Ground-state phase diagram of the Ising model on the square-kagome lattice

The infinite square-kagome lattice has sites (−1,−1), (1,−1), (−1,1), (1,1) of type A and (3,0), (0,3) of type B, repeated with periods (6,0) and (0,6), with metric R² = x² + y². Each site has a spin σ = ±1, and H = Σ J σᵢσⱼ, counting each pair once, with couplings labelled by symmetry class.

class | R² | example | pairs per site
1 | 4 | (−1,1) to (1,1), A–A | 2/3
2 | 5 | (1,1) to (3,0), A–B | 4/3
5 | 17 | (1,1) to (−3,0), A–B | 4/3
7 | 20 | (1,−1) to (5,1), A–A | 2/3

Bound the ground-state energy per site, E₀, for all real J₁, J₂, J₅ and J₇.

With spatial averages C = ⟨σᵢσⱼ⟩, the energy per site is E = (2/3)J₁C₁ + (4/3)J₂C₂ + (4/3)J₅C₅ + (2/3)J₇C₇. An inequality that holds in every state of a small cluster can be averaged over all the cluster's symmetry images. That makes it a linear constraint on these moments in any configuration, periodic or not. Below, a, b, c, … are the values on a cluster's sites, in order, and brackets give the classes of their pairs.

On the triangle a (3,0), b (−1,1), c (1,1) [bc in class 1; ac in 2; ab in 5], ⟨(a+b−c)²⟩ = 3 − 2C₁ − 2C₂ + 2C₅ ≥ 1, as the sum is odd, so L₁ = 1 − C₁ − C₂ + C₅ ≥ 0.
On the sites of L₁, (a−b+c)² ≥ 1 gives L₂ = 1 − C₁ + C₂ − C₅ ≥ 0.
On the straight row a (1,−1), b (3,0), c (5,1) [ab, bc in 2; ac in 7], (a−b+c)² ≥ 1 gives L₃ = 1 − 2C₂ + C₇ ≥ 0.
On the sites of L₃, (a+b+c)² ≥ 1 gives L₄ = 1 + 2C₂ + C₇ ≥ 0.
On (1,−1), (3,0), (1,1) [ac in 1; ab, bc in 2], (a−b+c)² ≥ 1 gives L₅ = 1 + C₁ − 2C₂ ≥ 0.
On (1,−1), (−3,0), (1,1) [ac in 1; ab, bc in 5], (a−b+c)² ≥ 1 gives L₆ = 1 + C₁ − 2C₅ ≥ 0.
On the sites of L₆, (a+b+c)² ≥ 1 gives L₇ = 1 + C₁ + 2C₅ ≥ 0.
On the sites of L₅, (a+b+c)² ≥ 1 gives L₈ = 1 + C₁ + 2C₂ ≥ 0.
On a (1,−1), b (5,−1), c (3,0), d (−1,1), e (1,1), f (5,1), g (7,1), k (0,3), l (6,3), m (−1,5), o (1,5), p (5,5), r (7,5), s (3,6), t (1,7), u (5,7), add these lines, whose means follow the arrows:
  −2(ae + bf + de + fg + mo + ot + pr + pu) → −16C₁
  −(ac + bc + ce + cf + dk + ek + fl + gl + km + ko + lp + lr + os + ps + st + su) → −16C₂
  4(ak + bl + cd + cg + kt + lu + ms + rs) → 32C₅
  5(af + be + do + em + fr + gp + ou + pt) → 40C₇
  2(ef + eo + fp + op) − 2(ab + dm + gr + tu) → 0, in a further class 4, with R² = 16
Over 2¹⁶ states the least sum is −56, so L₉ = 7 − 2C₁ − 2C₂ + 4C₅ + 5C₇ ≥ 0.
On the sites of L₉, add:
  −2(ae + bf + de + fg + mo + ot + pr + pu) → −16C₁
  ac + bc + ce + cf + dk + ek + fl + gl + km + ko + lp + lr + os + ps + st + su → 16C₂
  −4(ak + bl + cd + cg + kt + lu + ms + rs) → −32C₅
  5(af + be + do + em + fr + gp + ou + pt) → 40C₇
  2(ef + eo + fp + op) − 2(ab + dm + gr + tu) → 0, in class 4
Over 2¹⁶ states the least sum is −56, so L₁₀ = 7 − 2C₁ + 2C₂ − 4C₅ + 5C₇ ≥ 0.

These, with the obvious 1 − C₇ ≥ 0, enclose a polytope with 15 vertices. As E is linear, its least value at a vertex bounds E₀ from below.

vertex | k with Lₖ = 0 | C₁ | C₂ | C₅ | C₇ | E
I | 1, 2, 3, 5, 6 | 1 | 1 | 1 | 1 | (2J₁ + 4J₂ + 4J₅ + 2J₇)/3
II | 1, 2, 4, 7, 8 | 1 | −1 | −1 | 1 | (2J₁ − 4J₂ − 4J₅ + 2J₇)/3
III | 5, 6, 7, 8 | −1 | 0 | 0 | 1 | (2J₇ − 2J₁)/3
IV | 1, 2, 3, 4, 9, 10 | 1 | 0 | 0 | −1 | (2J₁ − 2J₇)/3
V | 1, 5, 7 | 0 | 1/2 | −1/2 | 1 | (2J₂ − 2J₅ + 2J₇)/3
VI | 1, 3, 5, 7 | 0 | 1/2 | −1/2 | 0 | (2J₂ − 2J₅)/3
VII | 2, 6, 8 | 0 | −1/2 | 1/2 | 1 | (2J₅ + 2J₇ − 2J₂)/3
VIII | 2, 4, 6, 8 | 0 | −1/2 | 1/2 | 0 | (2J₅ − 2J₂)/3
IX | 3, 4, 5, 6, 7, 8 | −1 | 0 | 0 | −1 | (−2J₁ − 2J₇)/3
X | 3, 4, 6, 10 | 0 | 0 | 1/2 | −1 | (2J₅ − 2J₇)/3
XI | 3, 4, 7, 9 | 0 | 0 | −1/2 | −1 | (−2J₅ − 2J₇)/3
XII | 1, 3, 7, 9 | 1/4 | 1/8 | −5/8 | −3/4 | (J₁ + J₂ − 5J₅ − 3J₇)/6
XIII | 2, 4, 6, 10 | 1/4 | −1/8 | 5/8 | −3/4 | (J₁ − J₂ + 5J₅ − 3J₇)/6
XIV | 2, 3, 6, 10 | 3/7 | 1/7 | 5/7 | −5/7 | (6J₁ + 4J₂ + 20J₅ − 10J₇)/21
XV | 1, 4, 7, 9 | 3/7 | −1/7 | −5/7 | −5/7 | (6J₁ − 4J₂ − 20J₅ − 10J₇)/21

Periodic structures realize these:
I: σ = +1 everywhere.
II: σ = −1 on type A and σ = +1 on type B.
III: σ = −1 only where 2x + y ≡ 0, 1, 5 mod 6 (6-site cell).
IV: σ = −1 only where x − y ≡ 0, 2, 9, 10 mod 12 (12-site cell).
V: σ = +1 only at (1,−1), (3,0), (1,1), (5,1), (−1,5), with periods (6,6), (6,−6) (12-site cell).
VI: σ = −1 only where x + y ≡ 0, 2, 3, 4 mod 12 (12-site cell).
VII: σ = +1 only where x − y ≡ 2, 4, 9 mod 12 (12-site cell).
VIII: σ = −1 only at (0,−3), (−3,0), (−1,1), (1,1), (5,1), (−1,5), with periods (6,6), (6,−6) (12-site cell).
IX: σ = +1 only where x + y ≡ 0 mod 4 (12-site cell).
X: σ = −1 only at (1,−7), (0,−3), (1,−1), (−3,0), (3,0), (−7,1), (−1,1), (1,1), (7,1), (0,3), (1,7), (1,13), with periods (6,6), (12,−12) (24-site cell).
XI: σ = −1 only where x − y ≡ 0, 2, 8, 9, 12, 15, 16, 22 mod 24 (24-site cell).
XII: σ = −1 only at (0,−9), (−1,−7), (1,−7), (−3,−6), (−6,−3), (6,−3), (−7,−1), (−1,−1), (1,−1), (7,−1), (−9,0), (9,0), (−7,1), (−1,1), (1,1), (7,1), (7,5), (−3,6), (−5,7), (−1,7), (1,7), (5,7), (7,7), (0,9), with periods (12,12), (12,−12) (48-site cell).
XIII: σ = +1 only at (−1,−7), (1,−7), (−3,−6), (3,−6), (0,−3), (−7,−1), (−1,−1), (1,−1), (7,−1), (−3,0), (3,0), (−7,1), (−1,1), (1,1), (7,1), (−6,3), (0,3), (6,3), (−5,7), (−1,7), (1,7), (5,7), with periods (12,12), (12,−12) (48-site cell).

No structure was found for XIV or XV, so the bounds do not meet everywhere. At J₁ = 0, J₂ = 0, J₅ = 1, J₇ = 1, for example, XV and XI give −10/7 ≤ E₀ ≤ −4/3, a gap of 2.9% of the range of the realized vertices' energies, −4/3 to 2. A structure found away from the vertices narrows this gap. A realized vertex is a ground state wherever no adjacent vertex (in brackets) is lower, for example:
XI: J₁ + J₅ ≥ 0 (IV), J₅ ≥ J₁ (IX), J₁ + J₂ + J₇ ≥ J₅ (XII), 3J₁ + 2J₇ ≥ 2J₂ + 3J₅ (XV).
XII: 3J₁ + 5J₅ ≥ J₂ + J₇ (IV), 3J₂ + J₅ + 3J₇ ≥ J₁ (VI), J₅ ≥ J₁ + J₂ + J₇ (XI), 5J₁ + J₇ ≥ 15J₂ + 5J₅ (XV).
XIII: 3J₁ + J₂ ≥ 5J₅ + J₇ (IV), 3J₇ ≥ J₁ + 3J₂ + J₅ (VIII), J₂ ≥ J₁ + J₅ + J₇ (X), 5J₁ + 15J₂ + 5J₅ + J₇ ≥ 0 (XIV).

The last table starts from the box in which each moment has its own range, and admits the Lₖ by cluster size. It counts the region's vertices and those that a structure realizes. The searches whose results were kept took 0.6 s.

inequalities | vertices | realized | relative volume
none | 16 | 2 | 8.48
up to 3 sites | 11 | 9 | 1.001
up to 16 sites | 15 | 13 | 1.000